Entropy of multiple bonds with restricted valence on the square lattice

Each edge of the infinite square lattice has a bond order from 0 to 3, and the four orders at a vertex must sum to 2, 3, 4 or 5. All such assignments have weight 1. Bound κ = lim Z^(1/N), where Z sums these weights on a rectangle of N vertices, with the outgoing edges free. The entropy per vertex is ln κ.

Bounds are rounded outwards (lower ones down, upper ones up), and the gaps between them come from the printed numbers.

Let λₙ and μₙ be the growth factors of Z per row on an open strip and on a cylinder, with rows of n vertices. Building Z column by column instead uses a matrix S that is symmetric, because the weights are mirror symmetric. Rayleigh's principle for S, with half of a strip as trial vector, gives κ^(n−m) ≥ λₙ/λₘ for even m < n, and tr Sⁿ gives κⁿ ≤ μₙ for even n (Calkin–Wilf).

Each growth factor is the top eigenvalue of a transfer matrix T, in which a row stands for the n edges that lead to the next. Rows equivalent under spatial symmetry form one class. Entry (i, j) sums the weights of all rows of class j that can follow one of class i. Rows that are forbidden, or that nothing can follow, are left out.

With no vertices a row is one free edge, so λ₀ = 4.
Strip of 1, on 0, 1, 2, 3: T = [12 12 10 6; 12 10 6 3; 10 6 3 1; 6 3 1 0] has the characteristic factor x³ − 25x² − 140x + 101, so λ₁ ≈ 29.613.
Strip of 2, on 00, 01, 02, 03, 11, 12, 13, 22, 23, 33: T = [38 72 56 32 38 64 40 30 40 14; 36 66 48 27 32 50 30 20 25 8; 28 48 37 22 20 30 17 11 12 3; 16 27 22 14 10 14 8 4 3 0; 38 64 40 20 30 40 22 14 16 5; 32 50 30 14 20 25 12 8 8 2; 20 30 17 8 11 12 5 3 2 0; 30 40 22 8 14 16 6 5 4 1; 20 25 12 3 8 8 2 2 1 0; 14 16 6 0 5 4 0 1 0 0] maps (32, 27, 19, 10, 24, 18, 10, 14, 8, 5) to (7818, 6604, 4570, 2451, 5913, 4320, 2441, 3329, 1965, 1200), so 3329/14 ≤ λ₂ ≤ 5913/24. Numerically, λ₂ ≈ 243.36.
Cylinder of 2, joined both ways round, on 00, 01, 02, 03, 11, 12, 13, 22, 23, 33: T = [12 20 14 6 12 18 10 10 12 6; 10 19 12 5 9 15 8 6 9 3; 7 12 10 6 5 8 6 3 4 1; 3 5 6 6 2 3 3 1 1 0; 12 18 10 4 10 12 6 6 6 3; 9 15 8 3 6 9 4 3 4 1; 5 8 6 3 3 4 3 1 1 0; 10 12 6 2 6 6 2 3 2 1; 6 9 4 1 3 4 1 1 1 0; 6 6 2 0 3 2 0 1 0 0] maps (26, 21, 14, 6, 20, 15, 8, 13, 8, 6) to (1816, 1494, 955, 433, 1426, 1043, 565, 895, 556, 413), so 955/14 ≤ μ₂ ≤ 433/6. Numerically, μ₂ ≈ 70.151.

Each eigenvalue lies between a Rayleigh quotient and the largest ratio (Tv)ᵢ/vᵢ of a positive vector (Collatz–Wielandt), and what follows uses those enclosures unrounded, or the exact values. The table takes the best m, and gives the least gap so far in ln κ over the entropy, Δ ≈ 2.10 per vertex. The time at n = 5 includes finding μ₅.
n | m | κ ≥ | κ ≤ | gap/Δ | time
1 | 0 | 7.4031 | – | – | <0.01 s
2 | 0 | 7.8000 | 8.3757 | 3.4% | <0.01 s
3 | 2 | 8.1180 | – | 1.5% | <0.01 s
4 | 2 | 8.1262 | 8.1424 | 0.095% | 0.01 s
5 | 4 | 8.1322 | – | 0.060% | 0.04 s
6 | 4 | 8.13239 | 8.13318 | 0.0046% | 0.2 s
7 | 6 | 8.13251 | – | 0.0039% | 0.2 s
8 | 6 | 8.132521 | 8.132580 | 0.00035% | 3 s
9 | 8 | 8.132524 | – | 0.00033% | 3 s

Parity matters here: λ₂/λ₁ = 8.218 exceeds κ and μ₃^(1/3) = 8.089 is below κ. The trial vector may also weight the states 0, 1, 2, 3 along each side of the strip: (7, 7, 5, 3) lifts √(λ₂/λ₀) from 7.8000 to 8.1149, and (6, 6, 6, 1) lifts √(λ₄/λ₂) from 8.126271 to 8.132506.

Altogether 8.132524 ≤ κ ≤ 8.132580, so 2.0958713 ≤ ln κ ≤ 2.0958783. With activities exp(∓0.01/2) for state 3, μ₈ gives κ ≤ 8.127035 and κ ≤ 8.138147. By convexity, with κ ≥ 8.132524, its share ρ of the edges obeys 0.0675 ≤ ρ ≤ 0.0692.